Casimir inequalities for a spin-½ Heisenberg strip with three sites, two squares and one hexagon per cell

Each cell n ∈ ℤ has spins aₙ, bₙ and cₙ of length ½ (ħ = 1), and

H = Σₙ [−aₙ·bₙ + aₙ·cₙ + aₙ·aₙ₊₁ + bₙ·cₙ₊₁ + cₙ·aₙ₊₂].

Bound the ground-state energy per cell, e, in exact rationals by adding angular momenta.

Bounds and percentage ranges are rounded outwards (lower ends down, upper ends up), but a fraction's decimal after ≈ is rounded to the nearest. The gap and percentages come from the printed bounds.

Averaged over n, let x = ⟨aₙ·bₙ⟩, y = ⟨aₙ·cₙ⟩, z = ⟨aₙ·aₙ₊₁⟩, u = ⟨bₙ·cₙ₊₁⟩ and v = ⟨cₙ·aₙ₊₂⟩, so that e = −x + y + z + u + v. A block here is two groups of spins, with one coupling inside each and one between them. The pairs in a group of total length A add up to [A(A + 1) − Σs(s + 1)]/2, and groups of lengths A ≥ B have a scalar product in [−B(A + 1), AB]. A block's lowest level is a linear inequality on the means, and a linear program combines these.

Single bonds give x ≤ 1/4, y ≥ −3/4, z ≥ −3/4, u ≥ −3/4 and v ≥ −3/4, so e ≥ −1/4 − 3/4 − 3/4 − 3/4 − 3/4 = −13/4 = −3.25.

Blocks of three spins:
- c₂·(b₁ + a₂) ≥ −½×(1 + 1), so y + u ≥ −1 (the last optimum had −3/2).
- c₁·(a₁ + a₃) ≥ −½×(1 + 1), so y + v ≥ −1 (was −3/2).
- a₂·(a₁ + a₃) ≥ −½×(1 + 1), so z ≥ −1/2 (was −3/4).
- c₂·(b₁ + a₄) ≥ −½×(1 + 1), so u + v ≥ −1 (was −3/2).
Then e = −x + (1/2)(y + u) + (1/2)(y + v) + z + (1/2)(u + v) ≥ −1/4 − 1/2 − 1/2 − 1/2 − 1/2 = −9/4 = −2.25. An optimal point is x = 1/4, y = −1/2, z = −1/2, u = −1/2, v = −1/2.

Blocks of four spins:
- c₂·(b₁ + a₂ + a₄) ≥ −½×(3/2 + 1), so y + u + v ≥ −5/4 (was −3/2).
- a₃·(c₁ + a₂ + a₄) ≥ −½×(3/2 + 1), so 2z + v ≥ −5/4 (was −3/2).
Then e = −x + (1/2)(y + u) + (1/2)(y + u + v) + (1/2)(2z + v) ≥ −1/4 − 1/2 − 5/8 − 5/8 = −2. An optimal point is x = 1/4, y = −1/4, z = −1/2, u = −3/4, v = −1/4. Such blocks of five or six gain nothing in x, y, z, u and v alone.

Bring in the uncoupled p = ⟨bₙ·aₙ₊₁⟩, which must cancel in the end:
- With a₁ + a₂ of length 0 or 1, −2 b₁·(a₁ + a₂) + a₁·a₂ is at least 0 − 3/4 = −3/4 or −1 + 1/4 = −3/4, so −2x + z − 2p ≥ −3/4.
- (b₁ + a₂ + c₂)² ≥ 3/4 (spin ½ or more) puts its three pairs' sum at or above (3/4 − 3×3/4)/2, so y + u + p ≥ −3/4.
Then e = −(3/5)x + (1/5)(−2x + z − 2p) + (3/5)(y + u + v) + (2/5)(y + u + p) + (2/5)(2z + v) ≥ −3/20 − 3/20 − 3/4 − 3/10 − 1/2 = −37/20 = −1.85. An optimal point is x = 1/4, y = −1/4, z = −7/20, u = −9/20, v = −11/20, p = −1/20.

Bring in the uncoupled q = ⟨aₙ·aₙ₊₂⟩ and r = ⟨bₙ·aₙ₊₃⟩, which must cancel in the end:
- With b₁ + a₂ + a₄ of length ½ or 3/2, 3 c₂·(b₁ + a₂ + a₄) + b₁·a₂ + b₁·a₄ + a₂·a₄ is at least −9/4 − 3/4 = −3 or −15/4 + 3/4 = −3, so 3y + 3u + 3v + p + q + r ≥ −3.
- With b₁ + a₂ of length 0 or 1, −2 a₄·(b₁ + a₂) + b₁·a₂ is at least 0 − 3/4 = −3/4 or −1 + 1/4 = −3/4, so p − 2q − 2r ≥ −3/4.
Then e = −(1/3)x + (1/3)(−2x + z − 2p) + (2/9)(3y + 3u + 3v + p + q + r) + (1/3)(y + u + p) + (1/3)(2z + v) + (1/9)(p − 2q − 2r) ≥ −1/12 − 1/4 − 2/3 − 1/4 − 5/12 − 1/12 = −7/4 = −1.75. An optimal point is x = 1/4, y = −1/4, z = −5/12, u = −5/12, v = −5/12, p = −1/12, q = 1/4, r = 1/12.

All two-group blocks of up to six among nine consecutive spins (ordered a₁, b₁, c₁, a₂, …), with 24 unknowns, give e ≥ −1.6979 from 17 inequalities, a separate certificate that is not printed. The uncoupled p, q and r were picked with hindsight, by trying subsets of the means in this program's certificate.

From above, take products of blocks in which two groups at full length are coupled to their least total spin. The projection theorem gives the moments, and a bond between blocks has their product. Periods of 1, 2 and 3 cells were searched.
- Single spins, repeated every cell: point a₁, b₁ up and c₁ down. Then x = 1/4, y = −1/4, z = 1/4, u = −1/4 and v = −1/4, so e ≤ −3/4 = −0.75.
- Pairs, repeated every two cells: couple a₁ with a₂ to a singlet, so that ⟨a₁·a₂⟩ = −3/4; likewise b₁ with c₂; likewise b₂ with c₃. Then x = 0, y = 0, z = (−3/4 + 0)/2 = −3/8, u = −3/4 and v = 0, so e ≤ −9/8 = −1.125.
- Up to five spins, repeated every three cells: couple b₁ + a₂ + a₄ (spin 3/2) with c₂ + a₃ (spin 1) to total spin ½, pointing up, so that, for example, ⟨b₁·c₂⟩ = −5/12, ⟨bᶻ₁⟩ = 5/18 and ⟨cᶻ₂⟩ = −1/6; couple b₂ with c₃ to a singlet, so that ⟨b₂·c₃⟩ = −3/4; likewise b₃ with c₄. Then x = (25/324 + 2×0)/3 = 25/972, y = (2×0 − 5/12)/3 = −5/36, z = (25/324 − 2×5/12)/3 = −245/972, u = (−5/12 − 2×3/4)/3 = −23/36 and v = (2×0 − 5/12)/3 = −5/36, so e ≤ −43/36 ≈ −1.1944.

Numerically, locally translation-invariant density matrices on 11 spins certify e ≥ −1.470 (1 s for the best cluster tried), and a matrix-product state of bond dimension 32 certifies e ≤ −1.421 (2 s). The gap between the rational bounds −1.6979 (from all two-group blocks) and −43/36 is 0.5035, about 35% of |e| ≈ 1.421. By the numerical bounds, the rational lower bound's own error is 45 to 55% of that gap.

The matrix-product state has x = 0.034, y = −0.191, z = −0.332, u = −0.574, v = −0.291, p = 0.094, q = 0.134 and r = 0.190 (uncertified). Its excess over −7/4 is the sum of each inequality's slack times its multiplier:

inequality | slack | multiplier | product
x ≤ 1/4 | 0.216 | 1/3 | 0.072
−2x + z − 2p ≥ −3/4 | 0.162 | 1/3 | 0.054
3y + 3u + 3v + p + q + r ≥ −3 | 0.250 | 2/9 | 0.056
y + u + p ≥ −3/4 | 0.079 | 1/3 | 0.026
2z + v ≥ −5/4 | 0.295 | 1/3 | 0.098
p − 2q − 2r ≥ −3/4 | 0.196 | 1/9 | 0.022

These products, from the rounded means, add up to 0.328.